The ground-state spin of spins 5/2 on a polyhedron of 2 triangles, 6 quadrilaterals and 3 hexagons

All 15 sites have spin s = 5/2. H = Σ J Sᵢ·Sⱼ over 24 bonds:
J = 1 on the path 1–2–…–15, 1–3, 1–10, 2–7, 4–12, 5–13, 6–14, 8–14, 9–15, 11–15, 13–15
Without diagonalizing, which total spin from 1/2 to 75/2 has the least energy E(S)? M is the total Sᶻ.

Bounds, including those in the coupled state's steps, are rounded outwards (lower ones down, upper ones up). Differences and the percentage come from the printed bounds.

Lieb–Mattis fails on the loop 1–2–3–1, with its 3 antiferromagnetic bonds. A best collinear state turns 2, 3, 5, 6, 8, 10, 12, 15 down and frustrates 2–3, 5–6, 13–14, for an energy −150 + 2×18.75 = −112.5 and |M| = 5/2.

S(A) sums the spins on the sites A, and a ⊗ b → c gives the sizes of two spins and of their sum. In a coupled state Sᵢ acts as gᵢS(A) (projection theorem), with g = 1 at first. Joining A to B adds the energy K times the product S(A)·S(B), where K = Σ J gᵢgⱼ over the bonds between them:
  Align S(1,11) to 5: g = 1/2.
  Align S(2,6,8) to 15/2: g = 1/3.
  Align S(3,5,12) to 15/2: g = 1/3.
  Align S(4,13) to 5: g = 1/2.
  Align S(10,15) to 5: g = 1/2.
  S(2,6,8) with S₇, 15/2 ⊗ 5/2 → 5: product (30 − 63.75 − 8.75)/2 = −21.25, K = 3×1×(1/3) = 1, energy −21.25; g scales by (63.75 − 21.25)/30 = 17/12 and −5/12.
  S(3,5,12) with S(4,13), 15/2 ⊗ 5 → 5/2: product (8.75 − 63.75 − 30)/2 = −42.5, K = 5×1×(1/3)×(1/2) = 5/6, energy −425/12; g scales by (63.75 − 42.5)/8.75 = 17/7 and −10/7.
  S(2,6,7,8) with S₁₄, 5 ⊗ 5/2 → 5/2: product (8.75 − 30 − 8.75)/2 = −15, K = 2×1×(17/36) = 17/18, energy −85/6; g scales by (30 − 15)/8.75 = 12/7 and −5/7.
  S(2,6,7,8,14) with S(3,4,5,12,13), 5/2 ⊗ 5/2 → 3: product (12 − 8.75 − 8.75)/2 = −2.75, K = 2×1×(17/21)×(17/21) + 1×(−5/7)×(−5/7) = 803/441, energy < −5.007; g scales by 1/2 and 1/2.
  S(2…8,12,13,14) with S(10,15), 3 ⊗ 5 → 8: product (72 − 12 − 30)/2 = 15, K = 2×1×(−5/14)×(1/2) = −5/14, energy −75/14; g scales by (12 + 15)/72 = 3/8 and 5/8.
  S(2…8,10,12,13,14,15) with S₉, 8 ⊗ 5/2 → 11/2: product (35.75 − 72 − 8.75)/2 = −22.5, K = 1×(17/112) + 2×1×(5/16) = 87/112, energy −3915/224; g scales by (72 − 22.5)/35.75 = 18/13 and −5/13.
  S(1,11) with S(2…10,12,13,14,15), 5 ⊗ 11/2 → 1/2: product (0.75 − 30 − 35.75)/2 = −32.5, K = 3×1×(153/728)×(1/2) + 3×1×(45/104)×(1/2) = 27/28, energy −1755/56.
So min E ≤ −21.25 − 425/12 − 85/6 − 5.007 − 75/14 − 3915/224 − 1755/56 < −130.01, with S = 1/2. A matrix-product state certifies E(1/2) ≤ −141.04. Any sector with a lower bound above that is out.

Split H − 5M into solvable pieces, whose minima add up to a lower bound. M′ is a piece's own M:
  S₁·S₁₀ − 2M′ is least at 5/2 ⊗ 5/2 → 1: −7.75 − 2×1 = −9.75; likewise S₂·S₇ and S₃·S₄
  S₅·S₆ − 2M′ is least at 5/2 ⊗ 5/2 → 1: −7.75 − 2×1 = −9.75; likewise S₈·S₉ and S₁₁·S₁₂
  0.5 S(1,2,3)² − 3M′ is least at spin 5/2: 0.5×8.75 − 3×(5/2) = −3.125
  0.5 S(13,14,15)² − 2M′ is least at spin 3/2: 0.5×3.75 − 2×(3/2) = −1.125
  S(4,13)·S(5,12) − 3M′ is least at 5 ⊗ 5 → 2: −27 − 3×2 = −33; likewise S(6,8)·S(7,14) and S(9,11)·S(10,15)
The pieces' fields total 3 + 2 = 5 on every site. Subtract the squares' s(s+1) terms, 26.25. The sum is −3×9.75 − 3×9.75 − 3.125 − 1.125 − 3×33 − 26.25 = −188, so at M = S, E(S) ≥ −188 + 5S. That reaches −141.04 at S ≈ 9.39, and excludes S ≥ 19/2.

A moment bound minimizes ⟨H⟩ requiring only ⟨O†O⟩ ≥ 0 for spin polynomials O of a given degree (at degree 3, scalars and vectors on connected sites), and that S² acts as S(S+1) in the moments used. Optimality adds two facts about a sector's lowest state: ⟨[H, Sᵢ·Sⱼ×Sₖ]⟩ = 0, and ⟨[O, [H, O]]⟩ ≥ 0 for O = Σ c Sᵢ·Sⱼ. Certified bounds on E(S) (costs are for S = 1/2), with a dash where one wasn't run:
S | multiplets | degree 1 (22 moments, <0.1 s) ≥ | degree 2 (996, 1 s) ≥ | + optimality (996, 3 s) ≥ | + degree 3 (4094, 36 s) ≥ | trial ≤
1/2 | 6.1×10⁸ | −176.52 | −142.62 | −142.32 | −141.48 | −141.04
3/2 | 1.2×10⁹ | −175.94 | −142.05 | −141.75 | −140.93 | −140.14
5/2 | 1.7×10⁹ | −174.98 | −141.09 | −140.78 | – | –
7/2 | 2.1×10⁹ | −173.63 | −139.73 | – | – | –
9/2 | 2.3×10⁹ | −171.89 | −137.97 | – | – | –
11/2 | 2.5×10⁹ | −169.77 | −135.80 | – | – | –
13/2 | 2.5×10⁹ | −167.26 | −133.22 | – | – | –
15/2 | 2.5×10⁹ | −164.37 | −130.24 | – | – | –
17/2 | 2.3×10⁹ | −161.09 | −126.86 | – | – | –
The spins not listed are already excluded.

Degree 1 removes none; degree 2 removes S = 7/2 to 17/2; optimality removes S = 5/2; degree 3 removes S = 3/2. E(1/2) is enclosed to 0.44 (0.31% of 141.04). So the ground state has S = 1/2, and not the collinear 5/2. The lowest level of another spin lies between −140.93 + 141.04 = 0.11 and −140.14 + 141.48 = 1.34 higher.

Uncertified, symmetrized ⟨Sᵢ·Sⱼ⟩ at S = 1/2 in the last relaxation (trial state in brackets), for one bond of each symmetry class: −3.73 (−3.71) on 1–2, −7.02 (−6.99) on 1–10, −6.67 (−6.65) on 4–5, −6.04 (−6.01) on 5–6, −6.79 (−6.77) on 5–13, −3.46 (−3.45) on 13–14.